Torsional levels of 1,1-difluoro-1,3-butadiene

Let φ be the C–C–C–C dihedral angle of 1,1-difluoro-1,3-butadiene (SMILES C=CC=C(F)F). In cm⁻¹, on 2π-periodic functions,

H = −(d/dφ)F(d/dφ) + V, F = 1.63 − 0.03 cos φ + 0.14 cos 2φ,
V = 1260 + 248 cos φ − 782 cos 2φ + 230 cos 3φ.

V was fitted to MP2/def2-TZVP energies along a relaxed scan (rms error 8 cm⁻¹), and F to the inverse reduced moment of inertia; the rounded numbers define H. Let E₀ < E₁ < … be the levels whose states are even in φ. Bound the ground level E₀ and the spacings above it, and find what they prove about the shape of 1,1-difluoro-1,3-butadiene. All claims are about this model, not about experiment.

Bounds, including derived ones, the tabulated min U and any figure marked "at least", are rounded outwards (lower ones down, upper ones up). Percentages come from the printed numbers.

Between 0° and 180°, V peaks at 97° (2071.0). The well at 0° has V = 956.000 and V″ = 810.000, so its harmonic quantum is √(2·1.74000·810.000) = 53.092 and its harmonic ground level 982.546. The well at 180° has V = 0.000 and V″ = 5446.00, so its harmonic quantum is √(2·1.80000·5446.00) = 140.020 and its harmonic ground level 70.010.

For any S(φ), Barta's inequality with exp S gives E₀ ≥ min U, where U = V − (FS′)′ − FS′². A cosine series S makes U a polynomial in cos φ, whose minimum is checked by Sturm's theorem.

S = −35.3 cos φ gives U ≈ 288.05 + 202.28 cos φ + 147.40 cos 2φ + 213.24 cos 3φ + 43.61 cos 4φ, with the minima 64.09 at 67° and 63.54 at 180°.

S = −36.024 cos φ + 0.592 cos 2φ gives a U with the minima 69.1393 at 74° and 69.0751 at 174°.

S = −35.549239 cos φ + 1.2249518 cos 2φ + 0.226346 cos 3φ gives a U with the minima 69.141497 at 107°, 69.141478 at 169° and 69.141478 at 180°.

cosines in S | best min U found | distance to the upper bound 69.141596, relative to the zero-point energy 69.1 | time
1 | 63.5 | 8.2% | 80 ms
2 | 69.075 | 0.096% | 100 ms
3 | 69.14147 | 0.00018% | 200 ms

Excited levels need another argument. Keep cos mφ for m ≤ M. Within the omitted waves H ≥ 1.48m², and only the first 3 of them couple back, so a finite matrix bounds every level from below. That floor passes E₄ only from m ≈ √(983.1/1.48) = 25.8. The upper ends are Ritz values, and the results after this table use M = 42. Rows that would repeat the one above are left out.

M | E₀ | E₄ | time
6 | [−201, 130] | [179, 1573] | 6 ms
12 | [−17, 72] | [378, 1097] | 10 ms
18 | [69.03, 69.18] | [648, 984] | 10 ms
24 | [69.14151, 69.14165] | [877, 984] | 20 ms
30 | [69.141595, 69.141596] | [983.086494, 983.086495] | 20 ms

In this table Barta's bound with 3 cosines is passed at M = 24. The lowest harmonic level, 70.010, is too high by at least 0.86.

With E₁ in [340.3946, 340.3947], the spacing E₁ − E₀ is 271.25 to 271.26. The same truncation works in the other sector, where the bounds are subtracted before rounding. Among sin mφ, the lowest level is 137.10 to 137.11 above E₀. E₀ is about 2001.9 below the lowest peak, at 97°.

Which levels belong to the well at 0°? A Ritz vector's residual, over the certified distance to the neighbouring levels, bounds the error in any probability (Davis–Kahan), here by 1×10⁻⁵. The weights from 0° to 97°, with its symmetric images, are:

level | energy | weight
E₀ | [69.141595, 69.141596] | ≤ 0.001
E₁ | [340.3946, 340.3947] | ≤ 0.001
E₂ | [599.5551, 599.5552] | ≤ 0.001
E₃ | [846.0947, 846.0948] | ≤ 0.001
E₄ | [983.086494, 983.086495] | ≥ 0.999

So E₄ is the first of these levels to lie mostly in that range, and it is below the well's rim, 2071.0. That conformer of 1,1-difluoro-1,3-butadiene is 913.94 to 913.95 cm⁻¹ above the ground level. Against the well at 180°, the minima alone would say 956.00, and the harmonic levels 912.54.

Gaps and ratios use the printed bounds unless stated. Intermediate decimals and uncertified values are each rounded from full precision.